Building the Kantorovich potential of three electrons on 13 sites of a face-centred cubic lattice

A finite lattice model has three electrons, at most two per site. With coordinates in units of 1/√2, the sites are A (0,1,0), B (1,2,0), C (0,0,1), D (2,0,1), E (1,1,1), F (0,2,1), G (2,2,1), H (1,3,1), J (1,0,2), K (0,1,2), L (2,1,2), M (1,2,2), P (1,1,3). The Coulomb pair energy 100/r is rounded to w = 100, 71, 58, 50, 45 at squared distances r² = 1, 2, 3, 4, 5. A pair on one site has w = 150. The mean occupations are ρ = A 0.3, B 0.1, C 0.9, D 0.2, E 0.3, F 0.2, G 0.1, H 0.1, J 0.3, K 0.2, L 0.1, M 0.1, P 0.1. A plan is a mixture of configurations (lists of occupied sites) with these means, and V is the least mean repulsion of any plan. No quantum state with these occupations has less.

The pair energies are
    A   B   C   D   E   F   G   H   J   K   L   M   P
A 150 100 100  58 100 100  58  58  58  71  50  58  45
B     150  58  58 100 100 100 100  50  58  58  71  45
C         150  71 100  71  50  45 100 100  58  58  58
D             150 100  50  71  45 100  58 100  58  58
E                 150 100 100  71 100 100 100 100  71
F                     150  71 100  58 100  58 100  58
G                         150 100  58  58 100 100  58
H                             150  45  58  58 100  50
J                                 150 100 100  71 100
K                                     150  71 100 100
L                                         150 100 100
M                                             150 100
P                                                 150

Given any potential u on the sites, call a configuration's repulsion minus its sum of u its net energy. If c is the lowest of the 442 net energies, averaging gives V ≥ c + Σ u_i ρ_i. Start from the potential of ρ less the one unit of charge nearest the site (its own first), rounded: u = A 150, B 118, C 161, D 125, E 194, F 140, G 111, H 97, J 161, K 167, L 125, M 130, P 111. The lowest is ADK, with c = 187 − 150 − 125 − 167 = −255, so V ≥ −255 + 452 = 197.

If every lowest configuration has at most k electrons in a set S, but ρ(S) > k, raising u on S by δ gains δ(ρ(S) − k), until a fuller configuration ties. Each step scans many sets for an S with a large gain. It lists the configurations that are lowest, then one that ties with them soonest and its present net energy.
1. S = C has ρ = 0.9 but gets none from ADK. CFL has 1 there, at 187 − 161 − 140 − 125 = −239, so δ = 16. Now u = (150, 118, 177, 125, 194, 140, 111, 97, 161, 167, 125, 130, 111), c = −255, V ≥ 211.4.
2. S = ABCG has ρ = 1.4 but gets 1 from ADK, CFL. AGJ has 2 there, at 174 − 150 − 111 − 161 = −248, so δ = 7. Now u = (157, 125, 184, 125, 194, 140, 118, 97, 161, 167, 125, 130, 111), c = −262, V ≥ 214.2.
3. S = ACEFJK has ρ = 2.2 but gets 2 from ADK, AGJ, BCJ, CFL. AJK has 3 there, at 229 − 157 − 161 − 167 = −256, so δ = 6. Now u = (163, 125, 190, 125, 200, 146, 118, 97, 167, 173, 125, 130, 111), c = −274, V ≥ 215.4.
4. S = CDEJKLM has ρ = 2.1 but gets at most 2 from ADK, AGJ, AJK, BCJ, CFJ, CFL. CEK has 3 there, at 300 − 190 − 200 − 173 = −263, so δ = 11. Now u = (163, 125, 201, 136, 211, 146, 118, 97, 178, 184, 136, 141, 111), c = −296, V ≥ 216.5.
5. S = ACH has ρ = 1.3 but gets 1 from ADK, AJK, BCJ, CEK, CFJ, CFL. CEH has 2 there, at 216 − 201 − 211 − 97 = −293, so δ = 3. Now u = (166, 125, 204, 136, 211, 146, 118, 100, 178, 184, 136, 141, 111), c = −299, V ≥ 217.4.
6. S = ACGMP has ρ = 1.5 but gets 1 from ADK, AJK, BCJ, CEH, CEK, CFJ, CFL. ACL has 2 there, at 208 − 166 − 204 − 136 = −298, so δ = 1. Now u = (167, 125, 205, 136, 211, 146, 119, 100, 178, 184, 136, 142, 112), c = −300, V ≥ 217.9.
7. S = ABCDEFG has ρ = 2.1 but gets at most 2 from ACL, ADK, AJK, AJM, BCJ, CEH, CEK, CEM, CFJ, CFL, CGK. CDF has 3 there, at 192 − 205 − 136 − 146 = −295, so δ = 5. Now u = (172, 130, 210, 141, 216, 151, 124, 100, 178, 184, 136, 142, 112), c = −310, V ≥ 218.4.
8. S = ACDEGJ has ρ = 2.1 but gets at most 2 from ACL, ADK, BCJ, CDF, CEH, CEK, CEM, CFJ, CFL, CGK. AEJ has 3 there, at 258 − 172 − 216 − 178 = −308, so δ = 2. Now u = (174, 130, 212, 143, 218, 151, 126, 100, 180, 184, 136, 142, 112), c = −314, V ≥ 218.6.
9. S = ACDGHJMP has ρ = 2.1 but gets at most 2 from ACL, ADK, AEJ, BCJ, CDF, CEH, CEK, CEM, CFJ, CGK. ACM has 3 there, at 216 − 174 − 212 − 142 = −312, so δ = 2. Now u = (176, 130, 214, 145, 218, 151, 128, 102, 182, 184, 136, 144, 114), c = −318, V ≥ 218.8.
10. S = P has ρ = 0.1 but gets none from ACL, ACM, ADK, AEJ, BCJ, CDF, CEH, CEM, CFJ, CGK. CEP has 1 there, at 229 − 214 − 218 − 114 = −317, so δ = 1. Now u = (176, 130, 214, 145, 218, 151, 128, 102, 182, 184, 136, 144, 115), c = −318, V ≥ 218.9.

No set is short now, yet the lowest configurations still can't be mixed into ρ. Maximizing over all potentials at once, a linear program, gives u = (178, 128, 220, 149, 220, 149, 128, 102, 186, 186, 136, 144, 115), c = −326 and V ≥ 219.3. Its lowest configurations do yield a plan, which attains that bound:
probability | configuration | repulsion | sum of u
0.1 | ACL | 100 + 50 + 58 = 208 | 534
0.1 | ACM | 100 + 58 + 58 = 216 | 542
0.1 | AEJ | 100 + 58 + 100 = 258 | 584
0.1 | BCJ | 58 + 50 + 100 = 208 | 534
0.1 | CDF | 71 + 71 + 50 = 192 | 518
0.1 | CDK | 71 + 100 + 58 = 229 | 555
0.1 | CEH | 100 + 45 + 71 = 216 | 542
0.1 | CEP | 100 + 58 + 71 = 229 | 555
0.1 | CFJ | 71 + 100 + 58 = 229 | 555
0.1 | CGK | 50 + 100 + 58 = 208 | 534
Hence V = 0.1·208 + 0.1·216 + 0.1·258 + 0.1·208 + 0.1·192 + 0.1·229 + 0.1·216 + 0.1·229 + 0.1·229 + 0.1·208 = 219.3, which is 186.84 below the mean field, ½Σ_ij w_ij ρ_i ρ_j = 406.14. Relative to that 186.84, the gap was 12% initially, 2.7% after step 2, 1.0% after step 5, 0.37% after step 8 and 0.21% after step 10.